Bounds on BeH₃⁵⁺ (centred triangle, R = 0.8 bohr) carried over from other molecules

Two electrons move in the continuum around fixed nuclei: H(1), H(2) and H(3) form an equilateral triangle, at a distance R from Be at its centre, where R = 0.8. In atomic units Ĥ = h₁ + h₂ + 1/r₁₂, with h = −∇²/2 − 4/r_Be − 1/r_H(1) − 1/r_H(2) − 1/r_H(3). Energies omit the nuclear repulsion, 3·4/0.8 + 3·1/1.386 ≈ 17.165. The point group is D3h, with Be at (0, 0, 0), H(1) at (0.80, 0, 0), H(2) at (−0.40, 0.69, 0) and H(3) at (−0.40, −0.69, 0). How well do certified results for other charges and sizes bound the energy E of its lowest singlet and triplet, with no new integral?

Bounds are rounded outwards (lower ones down, upper ones up), with L/κ and its weighted sum rounded down and the cost of missing charge up. Percentages come from the printed numbers.

Let another molecule have the certified lower bound L, and fit on some of these centres when enlarged κ times. Scaling gives κT − ΣZ/r + 1/r₁₂ ≥ L/κ with its charges Z, where T is the kinetic energy. Averaging over equivalent placings shares those charges out. From a library of solved molecules of comparable charge and size, a linear program picks some, with weights w that use no more repulsion than Ĥ has (Σw ≤ 1), and leave a share t = 1 − Σwκ ≥ 0 of T. If charges totalling z are missing once w is rounded down, they and tT are bounded like a hydrogenic atom, which costs z²/t for singlets and 5z²/(8t) for triplets. Then E is at least Σ wL/κ less that cost. Each row names a molecule, its charges and the centres that it is put on, and κ is the first two centres' distance here over that in the molecule (rounded up if irrational).

singlets of diatomics | L | κ | Z at Be | Z at H(1) | L/κ | w
BeLi⁵⁺ (4, 3) on Be, H(1) | −22.042 | 0.8/0.8 = 1 | 4 | 1 | −22.042 | 1
weighted sum |  | 1 | 4 | 1 | −22.0420 | 1

No charge is missing, so E ≥ −22.0420.

singlets of up to three centres | L | κ | Z at Be | Z at H(1) | L/κ | w
BeH₂⁴⁺ (1, 4, 1) on H(1), Be, H(2) | −18.665 | 0.8/0.8 = 1 | 4 | 2/3 | −18.665 | 2/3
BeLiHe⁷⁺ (3, 4, 2) on H(1), Be, H(2) | −26.691 | 0.8/0.8 = 1 | 4 | 5/3 | −26.691 | 1/3
weighted sum |  | 1 | 4 | 1 | −21.3404 | 1

No charge is missing, so E ≥ −21.3404.

singlets of up to four centres | L | κ | Z at Be | Z at H(1) | L/κ | w
BeH₂⁴⁺ (1, 4, 1) on H(1), Be, H(2) | −18.665 | 0.8/0.8 = 1 | 4 | 2/3 | −18.665 | 39/59
OHe⁸⁺ (8, 2) on Be, H(1) | −69.281 | 0.8/0.4 = 2 | 8 | 2/3 | −34.641 | 4/59
LiHe₂H⁶⁺ (3, 2, 2, 1) on Be, H(1), H(2), H(3) | −15.387 | 0.8/1.25 = 0.64 | 3 | 5/3 | −24.043 | 5/59
LiHe₃⁷⁺ (3, 2, 2, 2) on Be, H(1), H(2), H(3) | −19.331 | 0.8/1 = 0.8 | 3 | 2 | −24.164 | 11/59
weighted sum |  | 1 | 4 | 1 | −21.2292 | 1

No charge is missing, so E ≥ −21.2292. From above, the library's best singlet trial function for this shape, that of HeH₃³⁺ (2, 1, 1, 1) on Be, H(1), H(2), H(3), with κ = 8/15, has T ≤ 3.166, 1/r₁₂ ≤ 1.001 and Σ1/r ≥ 3.485 at Be and 1.357 at H(1)/H(2)/H(3), so E ≤ 3.166/(8/15)² + (1.001 − 4·3.485 − 3·1.357)/(8/15) ≤ −20.763.

triplets of diatomics | L | κ | Z at Be | Z at H(1) | L/κ | w
BeLi⁵⁺ (4, 3) on Be, H(1) | −19.152 | 0.8/0.8 = 1 | 4 | 1 | −19.152 | 1
weighted sum |  | 1 | 4 | 1 | −19.1520 | 1

No charge is missing, so E ≥ −19.1520.

triplets of up to three centres | L | κ | Z at Be | Z at H(1) | L/κ | w
BeH₂⁴⁺ (1, 4, 1) on H(1), Be, H(2) | −13.843 | 0.8/0.8 = 1 | 4 | 2/3 | −13.843 | 0.5
LiHe₂⁵⁺ (2, 3, 2) on H(1), Be, H(2) | −13.458 | 0.8/1 = 0.8 | 3 | 4/3 | −16.823 | 0.25
BHe₂⁷⁺ (2, 5, 2) on H(1), Be, H(2) | −29.300 | 0.8/0.5 = 1.6 | 5 | 4/3 | −18.313 | 1/12
BHe₂⁷⁺ (2, 5, 2) on H(1), Be, H(2) | −25.158 | 0.8/0.8 = 1 | 5 | 4/3 | −25.158 | 1/6
weighted sum |  | 1 | 4 | 1 | −16.8464 | 1

No charge is missing, so E ≥ −16.8464.

triplets of up to four centres | L | κ | Z at Be | Z at H(1) | L/κ | w
HeH₃³⁺ (2, 1, 1, 1) on Be, H(1), H(2), H(3) | −5.761 | 0.8/1.5 = 8/15 | 2 | 1 | −10.802 | 1
weighted sum |  | 8/15 | 2 | 1 | −10.8020 | 1

With z = 2 and t = 7/15, E ≥ −10.8020 − 5.3572 = −16.1592. From above, the library's best triplet trial function for this shape, that of HeH₃³⁺ (2, 1, 1, 1) on Be, H(1), H(2), H(3), with κ = 8/15, has T ≤ 3.051, 1/r₁₂ ≤ 0.566 and Σ1/r ≥ 2.610 at Be and 1.385 at H(1)/H(2)/H(3), so E ≤ 3.051/(8/15)² + (0.566 − 4·2.610 − 3·1.385)/(8/15) ≤ −15.578.

Solving this system directly shows the losses. In brackets is each bound's distance from the direct upper bound, relative to the ionization energy (the ion's ground energy, from a separate trial function, less this level's upper bound: −11.740 + 21.107 = 9.367 for ¹A₁′, −11.740 + 15.881 = 4.141 for ³E′):

spin | direct enclosure | direct, without electron repulsion | carried lower bounds | carried upper bound
singlet | [−21.10756301, −21.10755333] | −23.482 (25%) | −22.0420 (10%), −21.3404 (2.5%), −21.2292 (1.3%) | −20.763 (3.7%)
triplet | [−15.881669, −15.881365] | −16.971 (26%) | −19.1520 (79%), −16.8464 (23%), −16.1592 (6.7%) | −15.578 (7.3%)

The carried bounds alone put the triplet at least 4.6038 above the singlet.